Anticommutation bounds for Ising bonds with mixed axes on a square antiprism

With Pauli matrices X, Y, Z on 8 sites, H is the sum of
−XᵢXⱼ on i–j = 1–2, 1–4, 1–6, 2–7, 4–8, 6–7, 7–8
−ZᵢZⱼ on i–j = 1–5, 2–3, 2–6, 3–4, 3–7, 3–8, 4–5, 5–6, 5–8
Bound its lowest eigenvalue E₀.

Bounds, including those on the stars' eigenvalues, are rounded outwards (lower ones down, upper ones up). Percentages come from the printed bounds.

The 16 terms alone give E₀ ≥ −16×1 = −16. If strings P anticommute in pairs, (Σ cP)² = Σ c². Split H into such groups, and add up their minima:
  −X₁X₂ − Z₁Z₅ ≥ −√2
  −X₁X₄ − Z₃Z₄ ≥ −√2
  −X₁X₆ − Z₂Z₆ ≥ −√2
  −X₂X₇ − Z₂Z₃ ≥ −√2
  −X₄X₈ − Z₅Z₈ ≥ −√2
  −X₆X₇ − Z₃Z₇ ≥ −√2
  −X₇X₈ − Z₃Z₈ ≥ −√2
  −Z₄Z₅ ≥ −1
  −Z₅Z₆ ≥ −1
So E₀ ≥ −7×√2 − 2×1 ≥ −11.900.

Halving some terms between two groups does better:
  −0.5X₁X₂ − Z₁Z₅ ≥ −√1.25
  −0.5X₁X₂ − Z₂Z₃ ≥ −√1.25
  −0.5X₁X₄ − Z₃Z₄ ≥ −√1.25
  −0.5X₁X₄ − Z₄Z₅ ≥ −√1.25
  −X₁X₆ − Z₅Z₆ ≥ −√2
  −X₂X₇ − Z₂Z₆ ≥ −√2
  −X₄X₈ − Z₃Z₈ ≥ −√2
  −X₆X₇ − Z₃Z₇ ≥ −√2
  −X₇X₈ − Z₅Z₈ ≥ −√2
So E₀ ≥ −4×√1.25 − 5×√2 ≥ −11.544.

Or split H into stars, each with half of each of one site's bonds. Their lowest eigenvalues are at least −1.582 for {1,7}, −1.415 for {2,4,6,8} and −2 for {3,5}, so E₀ ≥ −12.824.

From above, take a stabilizer state with Z₁Z₅ = Z₂Z₃ = Z₂Z₆ = Z₃Z₄ = Z₃Z₇ = Z₃Z₈ = Z₄Z₅ = +1. Then Z₅Z₆ = Z₂Z₃·Z₂Z₆·Z₃Z₄·Z₄Z₅ = +1 and Z₅Z₈ = Z₃Z₄·Z₃Z₈·Z₄Z₅ = +1. The other 7 terms average 0, as each anticommutes with one of these (X₁X₂ with Z₁Z₅, X₁X₄ with Z₁Z₅, X₁X₆ with Z₁Z₅, X₂X₇ with Z₂Z₃, X₄X₈ with Z₃Z₄, X₆X₇ with Z₂Z₆, X₇X₈ with Z₃Z₇). So E₀ ≤ −9×1 = −9.

Diagonalization certifies −10.43341 ≤ E₀ ≤ −10.43340. Relative to that upper bound, the groups are 11% off, the stars 23% and the stabilizer state 14%. A moment bound minimizes ⟨H⟩ requiring only ⟨O†O⟩ ≥ 0, for O in the span of 1 and:
  the 24 single Paulis (34 moments after symmetry): no gain over −16
  the 16 terms, knowing only which anticommute (Lovász): E₀ ≥ −11.404, 9.3% off
  the terms, with their true products (60 moments): E₀ ≥ −11.404, 9.3% off
  + all strings on a site or bond (334 moments, 0.2 s): E₀ ≥ −10.478, 0.43% off
  + products of touching terms (396 moments, 0.3 s): E₀ ≥ −10.43345, <0.001% off
  + products of any two terms (611 moments, 1 s): E₀ ≥ −10.43341, <0.001% off

Uncertified means of each type of term:
term | Lovász | last relaxation | a ground state
XX | 0.614 | 0.490 | 0.490
ZZ | 0.789 | 0.778 | 0.778